When does the tail 1/r⁴ − 1/r⁸ outside a hard core first bind in the d wave? Pointwise and averaged bounds

Take H = −∇² − g v(r) (ħ = 1, mass ½) in the continuum in three dimensions, with v(r) = 1/r⁴ − 1/r⁸ outside a hard core at r = 1, where the wavefunction vanishes. Bound states with ℓ = 2 appear at g = g₁, g₂, …. Write the radial function at zero energy as f/r³, and bound g₁ by iterating from f₀ = 1. Compare the start 1 − 1/r⁴, and the case of ℓ = 3.

Bounds are rounded outwards (lower ones down, upper ones up), and Temple's parameter ρ is rounded down. Errors and gaps come from the printed numbers.

Let h = Gf be the bounded solution of −h″ + 4h′/r = v f with h(1) = 0. G has a positive kernel and eigenvalues 1/gⱼ, so g₁ lies between the extremes of f/Gf for any positive f (Collatz–Wielandt). Put fₙ₊₁ = Gfₙ.

v f₀ = 1/r⁴ − 1/r⁸
f₁ = 13/231 − 1/(14r²) + 1/(66r⁶)
f₀/f₁ has its minimum 1/(13/231) = 231/13 ≈ 17.769 at r = ∞, and diverges at r = 1. Indeed f₀ − (231/13)f₁ = z²(33 − 7z⁴)/26 ≥ 0, with z = 1/r.
v f₁ = 13/(231r⁴) − 1/(14r⁶) − 13/(231r⁸) + 20/(231r¹⁰) − 1/(66r¹⁴)
f₂ = 30523/15723708 − 13/(3234r²) + 1/(504r⁴) + 13/(15246r⁶) − 5/(6006r⁸) + 1/(13464r¹²)
f₁/f₂ has its minimum (13/231)/(30523/15723708) = 884884/30523 ≈ 28.991 at r = ∞, and has its maximum, from the slopes, (4/77)/(8912/11792781) = 153153/2228 ≈ 68.740 at r = 1. Indeed f₁ − (884884/30523)f₂ = z²(1 − z²)(24783 − 6820z² − 12077z⁴ + 1183z⁶ + 1183z⁸)/549414 ≥ 0, with z = 1/r. Then f₃ and f₄ are found in the same way, but not written out.

G is symmetric, so aᵢ₊ⱼ = ∫₁^∞ v fᵢ fⱼ dr/r⁴ depends only on i + j, and each aₖ/aₖ₊₁ is a Rayleigh quotient above g₁.
a₀ = 1/7 − 1/11 = 4/77 ≈ 0.05194805
a₁ = 13/1617 − 1/126 − 13/2541 + 20/3003 − 1/1122 = 8912/11792781 ≈ 0.0007557166, a₀/a₁ = 153153/2228 ≈ 68.74013
a₂ ≈ 0.0000159421385, a₁/a₂ = 281137395/5930704 ≈ 47.40371
a₃ ≈ 3.66037830×10⁻⁷, a₂/a₃ ≈ 43.55325
a₄ ≈ 8.63251991×10⁻⁹, a₃/a₄ ≈ 42.40220

Temple's inequality needs a number ρ ≤ g₂. Here Tr G = ∫₁^∞ r v (1 − 1/r⁵) dr/5 = 13/231 ≈ 0.056277, so g₁ ≤ a₁/a₂ ≤ 47.41 gives g₂ ≥ 1/(13/231 − 1/47.41) ≥ 28.4, which is no use, being below g₁. Likewise Tr G² = 16871/23585562 ≈ 0.00071531 gives g₂ ≥ 60.8. Likewise Tr G³ ≈ 0.000014809 gives g₂ ≥ 56.9. With ρ = 56.9, g₁ ≥ (ρaₖ₊₁ − aₖ)/(ρaₖ₊₂ − aₖ₊₁) if the numerator is positive, and k = 2 gives about (4.88541×10⁻⁶)/(1.25153×10⁻⁷). The row for fₙ gives the extremes of fₙ₋₁/fₙ, and then Temple's lower and Rayleigh's upper bound from the unrounded moments up to a₂ₙ, each pair with its relative gap.

iterate | least ratio | greatest | gap/g₁ | Temple | Rayleigh | gap/g₁
f₁ | 17.7 | none | open | none | 47.5 | open
f₂ | 28.9 | 68.8 | 96% | 39.0 | 42.41 | 8.2%
f₃ | 35.4 | 47.5 | 29% | 41.43 | 41.850 | 1.0%
f₄ | 38.8 | 43.6 | 11% | 41.705 | 41.769 | 0.15%

A validated node count gives 41.7532 < g₁ < 41.7533, and g₂ ≈ 104.5. Measured from the middle of that interval, the last step divided the least ratio's error by 2.2 and Rayleigh's by 6.1. Knowing g₂ ≥ 104 would raise Temple's bound at f₂ to 41.60, and cut its error from 6.6% to 0.37%.

Starting instead from f₀ = 1 − 1/r⁴:
v f₀ = 1/r⁴ − 2/r⁸ + 1/r¹²
f₁ = 92/1925 − 1/(14r²) + 1/(33r⁶) − 1/(150r¹⁰)
f₀/f₁ has its minimum 1/(92/1925) = 1925/92 ≈ 20.924 at r = ∞, and has its maximum, from the slopes, 4/(32/1155) = 1155/8 = 144.375 at r = 1. Indeed f₀ − (1925/92)f₁ = z²(1 − z²)(825 + 273z² − 77z⁴ − 77z⁶)/552 ≥ 0, with z = 1/r. Then f₂ is found in the same way, but not written out.
a₀ = 1/7 − 3/11 + 1/5 − 1/19 = 128/7315 ≈ 0.01749829
a₁ = 92/13475 − 1/126 − 184/21175 + 40/3003 + 92/28875 − 267/32725 + 4/1925 − 1/3750 ≈ 0.0003599740, a₀/a₁ = 19144125/393832 ≈ 48.60988
a₂ ≈ 8.182847×10⁻⁶, a₁/a₂ ≈ 43.99129
So a₁/a₂ gives g₁ ≤ 44.0, an error of 5.4% instead of 14%, and f₁/f₂ lies between 31.3 and 53.9, a gap of 54% instead of 96%.

For ℓ = 3, the radial function is f/r⁴, −h″ + 6h′/r = v f with h(1) = 0, and aᵢ₊ⱼ = ∫₁^∞ v fᵢ fⱼ dr/r⁶. From f₀ = 1:
v f₀ = 1/r⁴ − 1/r⁸
f₁ = 5/117 − 1/(18r²) + 1/(78r⁶)
f₀/f₁ has its minimum 1/(5/117) = 117/5 = 23.4 at r = ∞, and diverges at r = 1. Indeed f₀ − (117/5)f₁ = z²(13 − 3z⁴)/10 ≥ 0, with z = 1/r.
v f₁ = 5/(117r⁴) − 1/(18r⁶) − 5/(117r⁸) + 8/(117r¹⁰) − 1/(78r¹⁴)
f₂ = 61639/57220020 − 5/(2106r²) + 1/(792r⁴) + 5/(9126r⁶) − 1/(1755r⁸) + 1/(17784r¹²)
f₁/f₂ has its minimum (5/117)/(61639/57220020) = 2445300/61639 ≈ 39.671 at r = ∞, and has its maximum, from the slopes, (4/117)/(4208/14305005) = 122265/1052 ≈ 116.22 at r = 1. Indeed f₁ − (2445300/61639)f₂ = z²(1 − z²)(14287 − 4238z² − 7535z⁴ + 825z⁶ + 825z⁸)/369834 ≥ 0, with z = 1/r.
a₀ = 1/9 − 1/13 = 4/117 ≈ 0.03418803
a₁ = 5/1053 − 1/198 − 5/1521 + 8/1755 − 1/1482 = 4208/14305005 ≈ 0.0002941628, a₀/a₁ = 122265/1052 ≈ 116.2215
a₂ ≈ 3.8593717×10⁻⁶, a₁/a₂ = 18308745/240208 ≈ 76.22038
a₃ ≈ 5.6371438×10⁻⁸, a₂/a₃ ≈ 68.46325
a₄ ≈ 8.5519162×10⁻¹⁰, a₃/a₄ ≈ 65.91673
Tr G³ ≈ 4.2523×10⁻⁶ and g₁ ≤ a₁/a₂ ≤ 76.23 allow ρ = 79.4. Temple's quotient at f₂ is about (6.16521×10⁻⁷)/(1.15308×10⁻⁸), so the moments give 53.4 ≤ g₁ ≤ 66.0, while f₁/f₂ lies between 39.6 and 116.3. These gaps are 20% and 120% of the node count's g₁ ≈ 64.18.